Second-order bounds on the valence population of N in triplet SiN⁺

SiN⁺ has a bond of 1.79 Å, with z pointing from Si to N. Ĥ is the Coulomb Hamiltonian of 8 electrons (12 more are frozen) in 8 orbitals: 5σ² 6σ² 7σ² 2π² of Hartree–Fock (ROHF) in cc-pVTZ, and the 3 virtual combinations closest to the STO-3G space. Its rounded integrals define a finite-basis problem, not the continuum one. Energies are in Eh, with totals counted from E(ROHF) = −343.002 Eh. The spin-averaged Fock levels are 5σ −1.296 (81% on N), 6σ −0.853 (56% on Si), 7σ −0.677 (56% on Si), 2π −0.468 (91% on N), 3π −0.140 (92% on Si) and 8σ 0.132 (69% on Si). Percentages are uncertified weights of orbitals on atoms and, below, of vectors in excitations i → a of the ROHF determinant (only the largest are listed).

ψ is the lowest of 584 ³A₂ states (in C₂v), and A is the valence population of N, the number of electrons in its atomic orbitals. Operators are projected on these states. Atomic orbitals are the valence STO-3G functions, projected on the active orbitals and Löwdin-orthogonalized. Enclose ⟨A⟩ in ψ with a width quadratic in the error of the trial states φ: configuration interaction truncated by excitation rank. A sharp floor under the second level may be used. Bounds are rounded outwards. Widths are taken from the printed bounds; other table entries, intermediate steps and diagnostics use unrounded values.

As exceptions, shares of the width and ratios quoted in the text come from the printed numbers. The bound s on the sine of φ's angle to ψ is rounded up.

The one-electron matrix of A has the rounded eigenvalues 0 (×4), 1 (×4). Filling the unrounded ones from either end with 5 up spins and 3 down spins gives A₋ = 1 ≤ A ≤ A₊ = 7. The second ³A₂ level (76% 7σ² → 2π 3π), rounded down, is β = 0.179. A verified Cholesky factorization of Ĥ − β plus a rank-one term proves that only ψ lies below it (this step needs the whole matrix, and is not timed below). Let E and a be the means in φ, r = (Ĥ − E)φ, σ = ‖r‖ and f = (A − a)φ. By Temple and Eckart, the sine of φ's angle to ψ is at most s = σ/√(σ² + (β − E)²).

For x ⊥ φ, subtracting [Ĥ, |x⟩⟨φ| − |φ⟩⟨x|] from A leaves ⟨A⟩ unchanged since ψ is an eigenstate (the hypervirial theorem). In φ, the mean becomes a′ = a − 2⟨r, x⟩ and the spread ρ = ‖f − Kx‖, where K is Ĥ − E projected off φ. Splitting ψ along and across φ then puts ⟨A⟩ between a′ ∓ 2sρ + s²(A∓ − a′ ∓ 2σ‖x‖), and solving Kx ≈ f removes the term linear in s.

CISDTQ has E = −0.0553 and σ = 0.007239, so s = 0.007239/√(0.007239² + 0.2343²) ≈ 0.0309. It has a = 5.13515, ‖f‖ = 0.6792 and ⟨r, f⟩ = −7.71×10⁻⁵. On f, K has mean 0.77816 and root mean square 0.83538, so the best multiple is x = (0.77816/0.83538²) f = 1.12 f, with ρ = 0.6792×√(1 − (0.77816/0.83538)²) ≈ 0.247. With x minimizing ρ among m vectors f, Kf, …:
m | ms | ρ | ‖x‖ | a′ | 2sρ | lower | upper
0 | – | 0.679 | 0 | 5.13515 | 0.0420 | 5.089 | 5.179
1 | 2 | 0.247 | 0.757 | 5.13532 | 0.0153 | 5.116 | 5.153
2 | 5 | 0.130 | 0.964 | 5.13519 | 0.00801 | 5.123 | 5.145
4 | 8 | 0.0603 | 1.09 | 5.13529 | 0.00373 | 5.127 | 5.141
8 | 13 | 0.00943 | 1.16 | 5.13528 | 0.000583 | 5.1307 | 5.1377
16 | 21 | 0.000229 | 1.16 | 5.13528 | 1.41×10⁻⁵ | 5.1313 | 5.1371

At m = 16 the bounds are 5.13528 − 1.41×10⁻⁵ − 0.000954×(4.135 + 0.017) and 5.13528 + 1.41×10⁻⁵ + 0.000954×(1.865 + 0.017). The two terms in ρ are then 0.49% of the width, against 93% at m = 0. The last x is 61% 2π → 3π, 16% 7σ → 8σ and 7.5% 5σ → 8σ, and its largest contributions to a′ − a are 8.3×10⁻⁵ (6σ² 7σ² 2π → 3π³ 8σ²), 2.1×10⁻⁵ (5σ 6σ 7σ² 2π → 3π³ 8σ²) and −1.2×10⁻⁵ (5σ² 7σ² → 3π² 8σ²).

Diagonalization gives 5.13527, from which these errors are counted. Each row uses the first m within 15% of its best width (before clipping to A's range), and the last column divides its width by 0.0687, the distance from ROHF's 5.2040 to the uncertified true 5.1353 (A₋ or A₊ marks a bound no better than that):
φ | dimension | σ | s | error of a | of the last a′ | width at m = 0 | m used | lower | upper | relative width
ROHF | 1 | 0.238 | 0.799 | 0.069 | −0.0040 | 5.8 | 2 | 1.8 | A₊ | 76
CIS | 12 | 0.234 | 0.790 | 0.067 | −0.0042 | 5.7 | 2 | 1.9 | A₊ | 74
CISD | 91 | 0.0713 | 0.295 | 0.00078 | 0.0010 | 1.5 | 8 | 4.75 | 5.33 | 8.4
CISDT | 280 | 0.0452 | 0.191 | 0.0022 | 0.00032 | 0.75 | 8 | 4.97 | 5.22 | 3.6
CISDTQ | 496 | 0.00724 | 0.0309 | −0.00012 | 9.7×10⁻⁶ | 0.090 | 16 | 5.1313 | 5.1371 | 0.084
CISDTQ5 | 580 | 0.00101 | 0.00431 | 3.6×10⁻⁶ | 1.1×10⁻⁷ | 0.013 | 16 | 5.13519 | 5.13531 | 0.0017

From CIS to CISDTQ5, s falls 180-fold, the plain width 440-fold and the corrected one 42000-fold. The ROHF value, 5.204033, is first excluded by CISDTQ, and CISDTQ5 proves that correlation in this space lowers ⟨A⟩ by 0.06872 to 0.06885. The net charge on N, 5 − ⟨A⟩, lies in [−0.13531, −0.13519]. Of the uncertified shift, −0.0687, changes of occupation (chiefly 5σ −0.013, 6σ −0.042, 7σ −0.050, 3π +0.081 and 8σ +0.034) supply −0.0430. The other −0.0257 is off-diagonal, A_pq times the density matrix, with its largest terms from 2π–3π (4×0.279×(−0.0426) ≈ −0.048), 6σ–7σ (2×0.402×0.0238 ≈ 0.019) and 7σ–8σ (2×0.290×0.0222 ≈ 0.013).

Changing Si–N from 1.79 Å, with new orbitals, CISDTQ5 gives:
Si–N | ROHF | range | s | m | ρ | a′ | lower | upper
1.60 Å | 5.195 | [1, 7] | 0.0046 | 16 | 0.00014 | 5.13864 | 5.13855 | 5.13868
2.10 Å | 5.184 | [1, 7] | 0.0034 | 16 | 0.00029 | 5.109536 | 5.109487 | 5.109559
2.40 Å | 5.107 | [1, 7] | 0.0030 | 16 | 0.00032 | 5.052730 | 5.052692 | 5.052749
2.90 Å | 4.967 | [1, 7] | 0.0031 | 16 | 0.00013 | 4.995212 | 4.995173 | 4.995232

So ⟨A⟩ falls at each step from 1.60 Å to 2.90 Å.